One proton and two neutrons in the 0d5/2 shell with J = 0 and J = 5 pairing: bounds on the lowest I = 7/2, T = 1/2 level

One proton and two neutrons occupy one j = 5/2 orbit, a finite basis of 12 states, as in the simplest model of ¹⁹F on a ¹⁶O core. In MeV,
H = −n₀ − n₅,
where n_J counts the pairs of angular momentum J = 0, …, 5 (isospin 1 for even J, 0 for odd). Bound E, the lowest of the two levels with total spin I = 7/2 and isospin T = 1/2.

After allowing for any numerical error, bounds are rounded outwards (lower ones down, upper ones up). Gaps and percentages come from the printed numbers.

⟨H⟩ depends only on the mean n_J ≥ 0, so minimizing it under any conditions that every state obeys bounds E from below. There are 3·2/2 = 3 pairs, so E ≥ 3·(−1) = −3. Written as a sum over pairs, T² fixes Y = n₀ + n₂ + n₄ at T(T + 1)/2 + 3·3·1/8 = 3/2. Likewise I² fixes X = 2 n₁ + 6 n₂ + 12 n₃ + 20 n₄ + 30 n₅ at I(I + 1) + 3·1·j(j + 1) = 63/4 + 105/4 = 42. These sum rules give −2.893, at n₀ = 3/2, n₁ = 3/28 and n₅ = 39/28.

The square of the rank-k multipole operator (k = 2, …, 5) can't be negative. Recoupled into pairs, it is G_k = 3 + 2 Σ R_k(J) n_J ≥ 0, with R_k(J) = −6(−1)^J{5/2 5/2 J; 5/2 5/2 k} (a 6j symbol). The isovector one (k ≥ 1) is G′_k = 9 + 2 (Σ_(J even) − 3 Σ_(J odd)) R_k(J) n_J ≥ 0. The SO(5) quasi-spin Casimir gives n₀ = [(3 − v)(15 − v)/4 + t(t + 1) − 3/4]/6 at seniority v and reduced isospin t. State counting allows (v, t) = (3, 1/2), so n₀ = 0.

Of these 10 inequalities the minimum violates one. Each step imposes the violated one that raises the bound most.
1. Imposing n₀ ≤ 0 gives E ≥ −1.072, at n₁ = 3/7, n₂ = 3/2 and n₅ = 15/14.
Now all 10 hold. The linear program's multipliers give a certificate, in which no term after the first is negative in this sector. Using Σ n_J = 3,
H = −15/14 + (5/14) n₃ + (1/2) n₄ + (17/14) (−n₀) + (1/7) (Y − 3/2) − (1/28) (X − 42) ≥ −15/14.
Leaving out one group at a time, the linear program falls to −2.893 without seniority, and can spare the G′_k, the even-rank G_k or the odd-rank G_k.

Trial states in this sector bound E from above. One of greatest G₂, with n_J ≈ 0, 0.50, 1.28, 0.05, 0.22, 0.94, gives E ≤ −0.943. The best I = 7/2, T = 1/2 vector in 6 determinants (8 ms), with n_J ≈ 0, 0.34, 1.44, 0.18, 0.06, 0.98, gives E ≤ −0.976. The best vector's excess of 0.096 MeV over −1.072 comes from the certificate's terms (multiplier times value in the unrounded state), led by (5/14)·0.179 for n₃ (67%) and (1/2)·0.0627 for n₄ (33%).

For O of the form a†a†a† (T1) or a†a†a (T2), the three-body terms of O†O + OO† ≥ 0 cancel, which leaves 25 matrix conditions on the n_J, of size ≤ 6. Step 1 satisfies them all, so they gain nothing.
conditions | E ≥ | gap | time
sum rules | −2.893 | 192% | <1 ms
linear program | −1.072 | 9.6% | <1 ms
+ T1 | −1.072 | 9.6% | 10 ms
+ T2 | −1.072 | 9.6% | 30 ms
Gaps to the upper bound are shares of the 1 MeV spread of the pair energies. So −1.072 ≤ E ≤ −0.976 MeV.

Nearby spins have these numbers of levels, two lower bounds and upper bound.
I | levels | linear program | + T1, T2 | E ≤
1/2 | 1 | −0.54 | −0.54 | 0.01
3/2 | 1 | −0.65 | −0.65 | 0.01
5/2 | 2 | −2.24 | −2.24 | −2.04
7/2 | 2 | −1.08 | −1.08 | −0.97
9/2 | 1 | −1.40 | −1.36 | −1.08
11/2 | 1 | −1.50 | −1.46 | −0.77
13/2 | 1 | −1.50 | −1.50 | −1.49
The lowest T = 1/2 level lies at or below −2.04. Run on all 7 possible spins, the linear program proves that it has I = 5/2, the least bound among the rest being −1.50 at I = 11/2.